Ground-state energy of soft matter in 4 dimensions with the flat-topped repulsion exp(−(r/1.05)⁸)

Identical classical particles lie in 4 dimensions at mean density 1, with the pair energy v(r) = exp(−(r/1.05)⁸). They may coincide. Bound e₀, the infimum of the energy per particle e over all periodic configurations, with any cell and any number of particles in it.

Bounds are rounded outwards (lower ones down, upper ones up) after allowing for numerical error, which can move even a round value. Unless stated otherwise, gaps come from the printed bounds, and shares of the gap are rounded so that they add up.

Poisson summation gives, for any smooth and rapidly falling radial h,
e = [ĥ(0) − h(0)]/2 + ½ Σ n (v − h)(r) + ½ Σ m ĥ(k),
where n is the mean number of partners at distance r, m ≥ 0 is the Bragg intensity at |k| > 0 (1 for each reciprocal vector of a lattice), and transforms use exp(−2πik·x). The first term is Cohn and Kumar's bound if h ≤ v and ĥ ≥ 0. Numerically v̂(0) = 5.316, and v̂ dips to −0.22 at k = 0.98, so h = v isn't allowed. The D₄ crystal has its first Bragg shell at 1.189, and putting that at the dip would take (1.189/0.98)⁴ = 2.2 particles per site.

The best trial crystal from a wider scan, and four of its rivals, with each pair on a site costing v(0) = 1. Both v and e use the unrounded r, and e covers all shells, with the tail bounded.
crystal | per site | first three r (n) on other sites | v(r) | e, at most
D₄ | 2 | 1.414 (48), 2 (48), 2.449 (192) | 1.98×10⁻⁵, <10⁻¹², <10⁻¹² | 0.501
A₄ | 2 | 1.375 (40), 1.945 (60), 2.382 (120) | 0.000173, <10⁻¹², <10⁻¹² | 0.504
A₄* | 2 | 1.301 (20), 1.593 (40), 2.057 (40) | 0.00391, <10⁻¹², <10⁻¹² | 0.540
D₄ | 1 | 1.189 (24), 1.682 (24), 2.06 (96) | 0.0667, <10⁻¹², <10⁻¹² | 0.801
D₄ | 3 | 1.565 (72), 2.213 (72), 2.711 (288) | 2.6×10⁻¹¹, <10⁻¹², <10⁻¹² | 1.001
Thick alternating slabs of two crystals do better: D₄ with 2 per site (volume 0.76 per particle, e ≤ 0.547) and D₄ with 1 per site (volume 1.32 per particle, e ≤ 0.108). The lever rule gives them 4/7 and 3/7 of the particles, so e₀ ≤ 0.359.

A certificate of degree 3. With x = 0.8πr² and y = πk²/0.8, the transform takes x, x², x³ times e⁻ˣ to 2 − y, 6 − 6y + y², 24 − 36y + 12y² − y³ times 0.8^(−2) e⁻ʸ. So
h = (0.996 + 0.122x + 0.079x² − 0.0349x³) e⁻ˣ has
ĥ = 0.8^(−2) (0.8764 + 0.6604y − 0.3398y² + 0.0349y³) e⁻ʸ.
Interval arithmetic proves h ≤ v and ĥ ≥ 0. It's nearly tight at r = 0 (v = 1.000, h = 0.9960), r = 1.3 (v = 0.004001, h = 0.003792) and k = 1.17 (ĥ = 0.00021). With ĥ(0) = 1.3694 it gives e₀ ≥ 0.18.

Higher degrees, verified in the same way, with the best of five widths. Gaps are relative to the upper bound. The shells (uncertified) are the first with a weight over 0.001 in the relaxed optimum, the cheapest n, m ≥ 0 that obey Poisson's formula to that degree. No configuration need have them.
degree | x/πr² | r (n) | k (m) | lower bound | gap | seconds (for that width)
3 | 0.8 | 0 (0.25), 1.303 (39.1) | 1.169 (32) | 0.194 | 46% | 0.04
7 | 0.8 | 0 (0.35), 1.302 (36.5), 2.096 (140) | 1.119 (27), 1.804 (106) | 0.245 | 32% | 0.05
15 | 0.8 | 0 (0.37), 1.302 (36.2), 2.048 (106) | 1.113 (26.5), 1.751 (77.5) | 0.251 | 30% | 0.08
27 | 0.8 | 0 (0.37), 1.302 (36.2), 2.045 (104) | 1.113 (26.4), 1.748 (75.8) | 0.251 | 30% | 0.1
41 | 2 | 0 (0.37), 1.302 (36.2), 2.045 (104) | 1.113 (26.4), 1.748 (75.7) | 0.251 | 30% | 0.3
So 0.251 ≤ e₀ ≤ 0.359.

The gap, from unrounded values, shell by shell in the best trial state (within a slab, m is multiplied by its density):
crystal, per site | shell | n or m | share of gap
D₄, 2 | r = 0 | 1 | under 0.1%
D₄, 2 | r = 1.32 | 48 | 4.8%
D₄, 2 | k = 1.071 | 31.6 | 6.5%
D₄, 2 | k = 1.515 | 31.6 | 10.8%
D₄, 1 | r = 1.275 | 24 | 6.4%
D₄, 1 | r = 1.803 | 24 | 5.2%
D₄, 1 | k = 1.109 | 18.2 | under 0.1%
D₄, 1 | k = 1.569 | 18.2 | 2.4%
The density difference between the slabs, which is intensity near k = 0, supplies 54.1%. Farther shells supply 9.8%.

The last h also proves e₀ ≥ 0.751ρ − 0.5 at every density ρ. If no two particles are closer than r₀, h ≤ v is only needed beyond it, and degree 41 gives e ≥ 0.269 for r₀ = 0.2, e ≥ 0.292 for r₀ = 0.3 and e ≥ 0.377 for r₀ = 0.5. So no configuration that keeps all particles 0.5 apart can reach e₀.